An electron outside a charged metal sphere

The sphere has radius a = 7 and charge 2, and the electron has ℓ = 1. At height z, with the centrifugal term included, v = 0.25/z − 0.25/(z + 14) − 4.5/(z + 7)² + 2/(z + 7). In atomic units H = −½ d²/dz² + V on the continuum z > 0, with a hard wall at 0 and V = −v. Enclose E, the lowest level.

Bounds are rounded outwards (lower ones down, upper ones up). Gaps and percentages come from the printed numbers.

Near 0, v ≈ 0.25/z + 69/392, and far out v ≈ 2/(z + 7) − 1/(z + 7)² + 171.5/(z + 7)⁴.

The positive function ψ = z (z + 9)^(2.79) exp(−0.56z) has
  Hψ/ψ = V − 0.1568 + 0.25/z + 1.8724/(z + 9) − 2.49705/(z + 9)².
Interval arithmetic shows that this exceeds −0.159 everywhere, so by Barta's theorem E does too.
Some values, each from the unrounded v:
z | z·v | V | Hψ/ψ
0.1 | 0.267 | −2.67 | −0.156
0.4 | 0.318 | −0.796 | −0.157
1 | 0.413 | −0.413 | −0.158
2 | 0.552 | −0.276 | −0.158
3 | 0.671 | −0.224 | −0.158
4 | 0.773 | −0.193 | −0.158
6 | 0.938 | −0.156 | −0.158
10 | 1.17 | −0.117 | −0.157
20 | 1.46 | −0.0730 | −0.156

Temple's E ≥ ⟨H⟩ − variance/(ρ − ⟨H⟩) needs a floor ρ under all but one level. Counting nodes in a staircase below V gives ρ = −0.0885. The trial φ = z (1 + 0.2z)exp(−0.45z) has Hφ = z (0.02875 − 0.02025z)exp(−0.45z) + (V + 0.25/z)φ, so ⟨H⟩ ≈ 0.0568 − 0.2147 = −0.1579, the first term being kinetic, with variance 8.52e-6. Subtracting 8.52e-6/0.0694 gives E ≥ −0.1581.

Lehmann's and Ritz's bounds from z (1 + (α − 0.25)z)exp(−αz), with a geometric sequence of α chosen afresh in each row. The moments (uncertified) are Ritz's, and the variance is that of the mixture with the highest Temple bound. Gaps are relative to the binding at the best upper bound.
functions | first α | ratio | ⟨z⟩ | ⟨v⟩ | variance | lower | upper | gap/binding | seconds, given the α
1 | 0.45 | – | 4.29 | 0.215 | 8.5e-6 | −0.15805 | −0.15792 | 8.2e-4 | 0.008
2 | 0.33 | 1.3 | 4.16 | 0.217 | 4.2e-6 | −0.158038 | −0.158009 | 1.8e-4 | 0.009
3 | 0.39 | 1.2 | 4.15 | 0.218 | 1.3e-6 | −0.1580200 | −0.1580183 | 1.1e-5 | 0.01
5 | 0.4 | 1.2 | 4.15 | 0.218 | 8.4e-9 | −0.158019437 | −0.158019417 | 1.3e-7 | 0.02

So −0.158019437 ≤ E ≤ −0.158019417. Half of the variance comes from z < 8.6 with one function, and from z < 15 with 5. Relative to the binding energy, the earlier lower bound falls short of the best upper one by 0.62% (Barta). The state is bound by about 4300 meV, 0.22 nm above the wall on average.

Some low levels:
level | lower | upper
1 | −0.15802 | −0.15801
2 | −0.08719 | −0.08718
3 | −0.05789 | −0.05788
4 | −0.04172 | −0.04171